Ising model on the stuffed honeycomb lattice, with J₁, J₁′, J₂′ and J₃

The infinite stuffed honeycomb lattice consists of the integer points (x, y), of type A where x − y is divisible by 3 and B elsewhere, with metric R² = x² + xy + y². Each site has a spin σ = ±1, and H = Σ J σᵢσⱼ, counting each pair once, with couplings labelled by symmetry class.

class | R² | example | pairs per site
1 | 1 | (0,0) to (1,0), A–B | 2
1′ | 1 | (1,0) to (0,1), B–B | 1
2′ | 3 | (0,0) to (1,1), A–A | 1
3 | 4 | (0,0) to (2,0), A–B | 2

Bound the ground-state energy per site, E₀, for (J₁, J₁′, J₂′, J₃) = (5, 5, 2, 1), (3, 1, 1, −1), (−3, 2, −1, 1), (12, 12, −3, −1) and (3, 3, 3, 2).

With spatial averages C = ⟨σᵢσⱼ⟩, the energy per site is E = 2J₁C₁ + J₁′C₁′ + J₂′C₂′ + 2J₃C₃. An inequality that holds in every state of a small cluster can be averaged over all the cluster's symmetry images. That makes it a linear constraint on these moments in any configuration, periodic or not. Below, a, b, c, … are the values on a cluster's sites, in order, and brackets give the classes of their pairs. Each step adds a constraint that the last optimum violates, and minimizes E again. The steps were picked from a wider search, with the final certificate known.

For (5, 5, 2, 1), E = 10C₁ + 5C₁′ + 2C₂′ + 2C₃. Term by term, E ≥ −19 at the moments (C₁, C₁′, C₂′, C₃) = (−1, −1, −1, −1).
On the equilateral triangle a (0,0), b (1,0), c (0,1) [ab, ac in class 1; bc in 1′], ⟨(a+b+c)²⟩ = 3 + 4C₁ + 2C₁′ ≥ 1, as the sum is odd, so L₁ = 1 + 2C₁ + C₁′ ≥ 0. It was −2 at the last optimum; now linear programming gives E ≥ −9 at (−1, 1, −1, −1).
On the right triangle a (0,0), b (2,0), c (1,1) [bc in 1; ac in 2′; ab in 3], (a+b+c)² ≥ 1 gives L₂ = 1 + C₁ + C₂′ + C₃ ≥ 0. It was −2; now E ≥ −7 at (0, −1, −1, 0).
On (2,−1), (0,0), (1,1) [all pairs in class 2′], (a+b+c)² ≥ 1 gives L₃ = 1 + 3C₂′ ≥ 0. It was −2, but (0, −1, −1/3, −2/3) still reaches −7.
On (0,0), (1,0), (2,0) [ab in 1; bc in 1′; ac in 3], (a+b+c)² ≥ 1 gives L₄ = 1 + C₁ + C₁′ + C₃ ≥ 0. It was −2/3; now E ≥ −19/3 at (−1/3, −1/3, −1/3, −1/3).
On a (2,−1), b (0,0), c (1,0), d (0,1), e (1,1) [ac, bc, bd, ce, de in 1; cd in 1′; ab, ae, be in 2′; ad in 3], ⟨(a+b+c+d+e)²⟩ = 5 + 10C₁ + 2C₁′ + 6C₂′ + 2C₃ ≥ 1, so L₅ = 2 + 5C₁ + C₁′ + 3C₂′ + C₃ ≥ 0. It was −4/3; now E ≥ −17/3 at (0, −1, −1/3, 0).
The certificate is E + 17/3 = (8/3)L₁ + (4/3)L₄ + (2/3)L₅ + (1/3)(1 + C₁′), in which no term is negative. From above, a search of periodic cells suggests σ = −1 only where x − y ≡ 0, 2, 5 mod 6 (6-site cell). Per cell 6 of 12, 6 of 6, 4 of 6 and 6 of 12 pairs are antiparallel, which matches the optimum, so E₀ = −17/3.
Relative to the ordering energy (a uniformly random configuration’s energy minus this one’s), 17/3, the gap went 235%, 59%, 24%, 24%, 12%, 0, and dropping one constraint reopens it to 94% (L₁), 24% (L₄) or 12% (L₅). For general couplings the multipliers are (3J₁ − 2J₂′ − 3J₃)/3 on L₁, (6J₃ − J₂′)/3 on L₄, J₂′/3 on L₅ and (3J₁′ + 2J₂′ − 3J₁ − 3J₃)/3 on (1 + C₁′). Varying J₂′ alone, the proof holds for 3/2 ≤ J₂′ ≤ 6. Below 3/2 the structure is beaten by σ = −1 on type A and σ = +1 on type B, with moments (−1, 1, 1, −1).

For (3, 1, 1, −1), E = 6C₁ + C₁′ + C₂′ − 2C₃. With L₁ to L₅, E ≥ −20/3 at (−1, 1, 1/3, 1).
On (0,0), (1,0), (1,1) [ab, bc in 1; ac in 2′], (a+b+c)² ≥ 1 gives L₆ = 1 + 2C₁ + C₂′ ≥ 0. It was −2/3; now E ≥ −6 at (−1, 1, 1, 1).
On the sites of L₂, (b+c−a)² ≥ 1 gives L₇ = 1 + C₁ − C₂′ − C₃ ≥ 0. It was −2; now E ≥ −14/3 at (−1/3, −1/3, −1/3, 1).
The certificate is E + 14/3 = L₁ + (5/3)L₆ + (2/3)L₇ + (4/3)(1 − C₃). Take σ = −1 only where x + y ≡ 0 mod 2 (6-site cell). Per cell 8 of 12, 4 of 6, 4 of 6 and 0 of 12 pairs are antiparallel, which matches the optimum, so E₀ = −14/3.
Relative to the ordering energy, 14/3, the gap went 43%, 29%, 0, and dropping one constraint reopens it to 1.8% (L₁) or 29% (L₇). Dropping just L₆ costs nothing. The simpler choice of σ = −1 on type A and σ = +1 on type B has moments (−1, 1, 1, −1), so the certificate's nonzero term is 1 − C₃ = 2, and it lies (4/3)·2 = 8/3 above the lower bound.

For (−3, 2, −1, 1), E = −6C₁ + 2C₁′ − C₂′ + 2C₃. With L₁ to L₇, E ≥ −11 at (1, −1, 1, −1).
On the sites of L₁, (b+c−a)² ≥ 1 gives L₈ = 1 − 2C₁ + C₁′ ≥ 0. It was −2; now E ≥ −7 at (1, 1, 1, −1).
On the sites of L₂, (a+b−c)² ≥ 1 gives L₉ = 1 − C₁ − C₂′ + C₃ ≥ 0. It was −2; now E ≥ −13/3 at (1, 1, −1/3, −1/3).
The certificate is E + 13/3 = (1/3)L₃ + 2L₈ + 2L₉. Take σ = −1 only where x − y ≡ 0, 1, 5 mod 6 (6-site cell). Per cell 4 of 12, 4 of 6, 4 of 6 and 12 of 12 pairs are antiparallel, and the moments are (1/3, −1/3, −1/3, −1), so E₀ = −13/3.
Relative to the ordering energy, 13/3, the gap went 154%, 62%, 0, and dropping one constraint reopens it to 15% (L₃), 92% (L₈) or 62% (L₉). The simpler choice of σ = +1 everywhere has moments (1, 1, 1, 1), so the certificate's nonzero term is L₃ = 4, and it lies (1/3)·4 = 4/3 above the lower bound.

For (12, 12, −3, −1), E = 24C₁ + 12C₁′ − 3C₂′ − 2C₃. With L₁ to L₉, E ≥ −15 at (0, −1, 1, 0).
The certificate is E + 15 = 11L₁ + 2L₇ + (1 + C₁′) + (1 − C₂′). Take σ = −1 only where x − y ≡ 1 mod 3 (3-site cell). Per cell 3 of 6, 3 of 3, 0 of 3 and 3 of 6 pairs are antiparallel, which matches the optimum, so E₀ = −15.
Relative to the ordering energy, 15, dropping one constraint reopens the gap to 53% (L₁) or 13% (L₇). As C₁ = (1/2)L₁ − (1/2)(1 + C₁′), any configuration within ε of E₀ has −(1/2)ε ≤ C₁ ≤ (1/22)ε.

For (3, 3, 3, 2), E = 6C₁ + 3C₁′ + 3C₂′ + 4C₃. With L₁ to L₉, E ≥ −14/3 at (0, −1/3, −1/3, −2/3).
On a (2,−1), b (0,0), c (1,0), d (2,0), e (3,0), f (0,1), g (1,1), k (2,1), l (0,2), m (1,2), o (2,2), add these lines, whose means follow the arrows:
  2dg + ac + ad + bc + bf + cg + de + ek + gk + ko + mo → 12C₁
  cd + cf + dk + fl + km + lm → 6C₁′
  ab + ag + bg + eg + eo + go → 6C₂′
  af + ak + bd + bl + ce + do + em + lo → 8C₃
Over 2¹¹ states the least sum is −8, so L₁₀ = 4 + 6C₁ + 3C₁′ + 3C₂′ + 4C₃ ≥ 0. It was −2/3; now E ≥ −4 at (−1, 1, 1, −1).
The certificate is E + 4 = L₁₀. Take σ = −1 on type A and σ = +1 on type B. Per cell 6 of 6, 0 of 3, 0 of 3 and 6 of 6 pairs are antiparallel, which matches the optimum, so E₀ = −4.
Relative to the ordering energy, 4, the gap went 17%, 0, and dropping one constraint reopens it to 17% (L₁₀). For general couplings the multipliers are 3J₁ − 3J₁′ − 2J₂′ + 3J₃ on L₂, 7J₁ − 4J₁′ − 5J₂′ + 3J₃ on L₄, 2J₁ − J₁′ − J₂′ on L₅ and 2J₁′ + 2J₂′ − 3J₁ − J₃ on L₁₀. Varying J₃ alone, the proof holds for 2 ≤ J₃ ≤ 3. Below 2 the structure is beaten by σ = −1 only where x − y ≡ 0, 2, 5 mod 6 (6-site cell), with moments (0, −1, −1/3, 0).

The searches whose results were kept took 0.04 s, with candidate clusters and inequalities already listed.